Two-orbital bosons with pair exchange on the zigzag chain at filling 1

Each site of the infinite zigzag chain (short bonds join i to i + 1, and long bonds i to i + 2) holds any number of bosons a and b, with n = n_a + n_b. A site has 2 short bonds and 2 long bonds.
H = −Σ_short K_ij − ½ Σ_long K_ij + Σ u_i, with K_ij = a_i†a_j + b_i†b_j + h.c. and u = 2.4n(n − 1) − 0.4(a†² + b†²)(a² + b²).
Bound e, the lowest energy per site at mean density ⟨n⟩ = 1.

Bounds and percentage ranges are rounded outwards (lower ends down, upper ends up). Gaps and other percentages come from the printed numbers.

Anderson's bound writes H as a sum of overlapping cluster Hamiltonians h, each at least its lowest level. Single bonds need no chemical potential here. Each h conserves N = Σ n, so small N can be diagonalized (levels at or near the minimum are rounded down, to certified floors). For the tail of large N, h is bounded by a sum of one-site floors, since ±K_ij ≤ n_i + n_j, and (a†² + b†²)(a² + b²) ≤ n² gives u ≥ −2.4n + 2n².
A short bond has h = −K₁₂ + (1/3)(u₁ + u₂). On |b, b⟩, |a, b⟩, |a, a⟩, |b², 0⟩, |ab, 0⟩, |a², 0⟩ (symmetrized) it is [0, 0, 0, −2, 0, 0; 0, 0, 0, 0, −2, 0; 0, 0, 0, 0, 0, −2; −2, 0, 0, 4/3, 0, −4/15; 0, −2, 0, 0, 1.6, 0; 0, 0, −2, −4/15, 0, 4/3]. For N = 0…4 the lowest levels are 0, −1, −1.5366, −1.361, −0.66. For whole n the floor is (2/3)n² − 1.8n ≥ 2n − 5.4 on each end, so h ≥ 2N − 10.8, which is at least −0.8 from N = 5 on.
A long bond has 1/2 times the h of a short bond.
So e ≥ −1.5366 − 0.7683 ≥ −2.305.

For the star of bonds around a site, let h be 0.59u at the centre, plus the mean of 0.29u + 0.22n − K over its 2 short neighbours, plus the mean of 0.12u + 0.15n − 0.5K over its 2 long neighbours. For N = 0…8 the lowest levels are 0, −0.741, −1.155, −1.361, −1.481, −1.4937, −1.436, −1.279, −1.053, and none is below −0.729 from there to N = 12. For whole n the floor is 1.18n² − 2.916n ≥ 0.6n − 2.336 on the centre, 0.29n² − 0.738n ≥ 0.6n − 1.516 on each of 2 tips and 0.12n² − 0.319n ≥ 0.6n − 1.756 on each of 2 tips, so h ≥ 0.6N − 8.88, which is at least −1.08 from N = 13 on. The stars add up to H with u replaced by u + 0.37n, so e ≥ −0.37 − 1.4937 ≥ −1.864.

Trial states bound e from above. The best Gutzwiller product of one-site states that was found has probabilities P(0), P(1), … ≈ 0.241, 0.541, 0.196, 0.021, 0.001, <0.001, … with a condensate amplitude of 0.94. From its unrounded amplitudes, on-site energy 1.017 and hopping −2.641 give e ≤ −1.624. Products of clusters of 2 sites, holding 1/2 of the short bonds, give −1.647. Matrix-product states of bond dimension 2, 4 and 8 give −1.715, −1.740 and −1.748.

In the table, a cluster's bonds first have equal weights within a class, each with its share of its ends. Then each u, n and bond gets its own weight. The chemical potential is optimized for every entry. Sectors up to the listed N are certified one by one, on symmetric states, which hold the lowest level by Perron–Frobenius. Gaps from the reweighted bounds to −1.748 are relative to T = 2.67, the size of the hopping energy in the matrix-product state.
clusters | sites | N ≤ | states in the largest sector | e ≥ (equal) | e ≥ (reweighted) | gap | seconds
bonds | 2, 2 | 18 | 670 | −2.305 | −2.305 | 21% | 1
pairs of adjacent bonds of one class | 3, 3 | 8 | 671 | −2.032 | −2.023 | 10% | 0.7
triangles | 3 | 8 | 671 | −2.020 | −2.020 | 10% | 0.2
two triangles on one bond | 4 | 10 | 9752 | −1.937 | −1.932 | 6.9% | 1
stars | 5 | 13 | 138644 | −1.869 | −1.864 | 4.3% | 56

Once averaged over the lattice's symmetries, a state has the same ⟨n⟩, ⟨u⟩ and ⟨K⟩ throughout each class, and reweighting exploits that. The optimum of the equally weighted stars has these uncertified averages:
part | averages | its best share of the class's u or K
α: 1 site of degree 4 | ⟨n⟩ = 1.00, ⟨u⟩ = 0.91 | 0.59
β: 2 sites of degree 1 | ⟨n⟩ = 1.01, ⟨u⟩ = 0.84 | 0.29
γ: 2 sites of degree 1 | ⟨n⟩ = 0.99, ⟨u⟩ = 0.77 | 0.12
2 short bonds α–β | ⟨K⟩ = 1.85 | 1.00
2 long bonds α–γ | ⟨K⟩ = 1.77 | 1.00
After reweighting, ⟨u⟩ = 0.87 on sites, ⟨K⟩ = 1.84 on short bonds and ⟨K⟩ = 1.79 on long bonds. Leaving the weights of n or of u unoptimized gives −1.865 or −1.869. With all weights free, also making equivalent sites agree on every P(n) up to n = 4 adds nothing visible. At the reweighted optimum (−1.864) the 5-site cluster has N = 5, and P(n) ≈ 0.222, 0.571, 0.193, 0.014, <0.001, … on a site of degree 4, against 0.229, 0.560, 0.195, 0.016, <0.001, … in the matrix-product state. Thus −1.864 ≤ e ≤ −1.748, and the Gutzwiller bound is too high by 4.6% to 9.0% of T.

With the hopping scaled by s, using reweighted two triangles on one bond:
s | e ≥ | Gutzwiller e ≤
1/4 | −0.151 | −0.012
1/2 | −0.630 | −0.404
3/4 | −1.256 | −0.982
5/4 | −2.633 | −2.297
3/2 | −3.347 | −2.989
2 | −4.797 | −4.406
As e is concave in s, the true hopping energy at s = 1 is at least (−4.797 + 1.748)/1 = −3.049 and at most (−1.748 + 0.63)/0.5 = −2.236.